12 repelling beads joined by 17 springs

Classical beads a to l move in a plane. Each of the springs ab, ah, aj, bc, cd, ci, ck, de, ef, el, fg, gh, gi, gk, ij, ik, kl has the energy r²/2, and each of the 66 pairs of beads adds −ln r, r being their distance. Springs can cross. Enclose the lowest energy E₀.

Bounds are rounded outwards (lower ones down, upper ones up), the best c down, and energies in other dimensions up. Unless stated otherwise, gaps come from the printed bounds, and shares of the gap are rounded so that they add up.

For any w > 0, −ln r ≥ m(w) − wr²/2 with m = (1 + ln w)/2, and equality at w = 1/r². Giving each pair a weight w leaves Σ m(w) plus a quadratic form in the positions, with the matrix Ω = L − L(w), where L is the springs' graph Laplacian and L(w) that of the weights. So Ω ⪰ 0 proves E₀ ≥ Σ m(w).

Equal weights. The degrees are 3, 2, 4, 2, 3, 2, 4, 2, 4, 2, 4, 2, and det(λ − L) = λ(λ − 2)²(λ − 6)(λ² − 6λ + 6)(λ² − 6λ + 7)(λ⁴ − 12λ³ + 47λ² − 66λ + 26). Its lowest nonzero root, 0.6417, must cover the eigenvalue 12w of L(w), so w = 0.05347 (rounded down) and E₀ ≥ −63.65.

Paths. There are 17, 29, 15, 5 pairs at graph distances D = 1, 2, 3, 4. Try w = c/D². By Cauchy–Schwarz a pair's r² is at most D times the sum of r² along a shortest path, so it loads each spring there by c/D, shared equally among such paths. The loads, divided by c, are
bc cd fg gh: 1 + 4/2 + (13/3)/3 + (11/6)/4 = 4.9028
ij kl: 1 + 4/2 + (10/3)/3 + (4/3)/4 = 4.4444
ci ck gi gk: 1 + (7/2)/2 + (8/3)/3 + (5/6)/4 = 3.8472
ab ah de ef: 1 + 3/2 + 2/3 + (4/3)/4 = 3.5
ik: 1 + 2/2 + (5/3)/3 + (2/3)/4 = 2.7222
aj el: 1 + 3/2 + (1/3)/3 + (1/3)/4 = 2.6944
Loads up to 1 keep Ω ⪰ 0, so c ≈ 0.2040. The unrounded c gives m ≈ −0.2949, −0.9880, −1.3935, −1.6812 and E₀ ≥ −62.98. Testing Ω directly allows c = 0.2851, for −51.93.

Free weights. E is convex in the Gram matrix of the beads, so its minimum in 11 dimensions is easy to find, and its unrounded distances give the best w, here rounded down.
pairs | D | r | w | m | r in 2D
ab ah de ef | 1 | 1.889 | 0.28 | −0.1365 | 2.10
aj el | 1 | 1.411 | 0.502 | 0.1554 | 0.93
bc cd fg gh | 1 | 2.426 | 0.169 | −0.3889 | 2.55
ci ck gi gk | 1 | 1.688 | 0.35 | −0.0249 | 1.61
ij kl | 1 | 2.273 | 0.193 | −0.3225 | 2.03
ik | 1 | 1.570 | 0.405 | 0.0481 | 1.44
ac ag ce eg | 2 | 3.633 | 0.0757 | −0.7905 | 3.95
ai ek | 2 | 2.816 | 0.126 | −0.5357 | 2.96
bd fh | 2 | 4.680 | 0.0456 | −1.0439 | 5.06
bh df | 2 | 3.081 | 0.105 | −0.6269 | 3.52
bi dk fk hi | 2 | 2.580 | 0.15 | −0.4486 | 2.53
bj dl fl hj | 2 | 2.374 | 0.177 | −0.3658 | 1.77
bk di fi hk | 2 | 3.742 | 0.0713 | −0.8204 | 3.69
cg | 2 | 2.545 | 0.154 | −0.4354 | 2.88
cj cl gj gl | 2 | 3.468 | 0.0831 | −0.7439 | 3.10
il jk | 2 | 3.836 | 0.0679 | −0.8449 | 3.46
ad af be eh | 3 | 5.942 | 0.0283 | −1.2824 | 6.45
ak ei | 3 | 4.310 | 0.0538 | −0.9612 | 4.39
bg cf ch dg | 3 | 3.705 | 0.0728 | −0.8100 | 4.08
bl dj fj hl | 3 | 5.838 | 0.0293 | −1.2651 | 5.56
jl | 3 | 6.078 | 0.027 | −1.3060 | 5.49
ae | 4 | 6.782 | 0.0217 | −1.4152 | 7.35
al ej | 4 | 6.573 | 0.0231 | −1.3840 | 6.42
bf dh | 4 | 5.603 | 0.0318 | −1.2241 | 6.16
Ω has the diagonal 1.505, 0.84, 2.345, 0.84, 1.505, 0.84, 2.345, 0.84, 2.012, 0.608, 2.012, 0.608, and exact elimination finds only the positive pivots 1.51, 0.496, 1.07, 0.322, 0.250, 0.194, 0.324, 0.009, 1.22, 0.02, 0.01. So E₀ ≥ −45.00. Weights of 14 digits (0.01 s) give −44.94, and with the best of 150 descents in 2D,
−44.94 ≤ E₀ ≤ −43.90.

Relative to the spring energy, which the virial theorem fixes at 33, the gap is 60% with equal weights, 58% with paths, 24% with the best c and 3.2% with free weights. The relaxed optimum spans 3 dimensions (numerically), with Σx² = 64.6, 12.7, 5.03 along its principal axes. The trial has Σx² = 68.7, 16.5. Of the gap, from unrounded values, 9.3% is the quadratic form Ω, and the tangents lose 90.7%, led by the rows of bj (27.5%), aj (25.8%) and ab (4.7%). The best energies found in 1D (−31.40) and in 3D (−44.93) obey the same bound.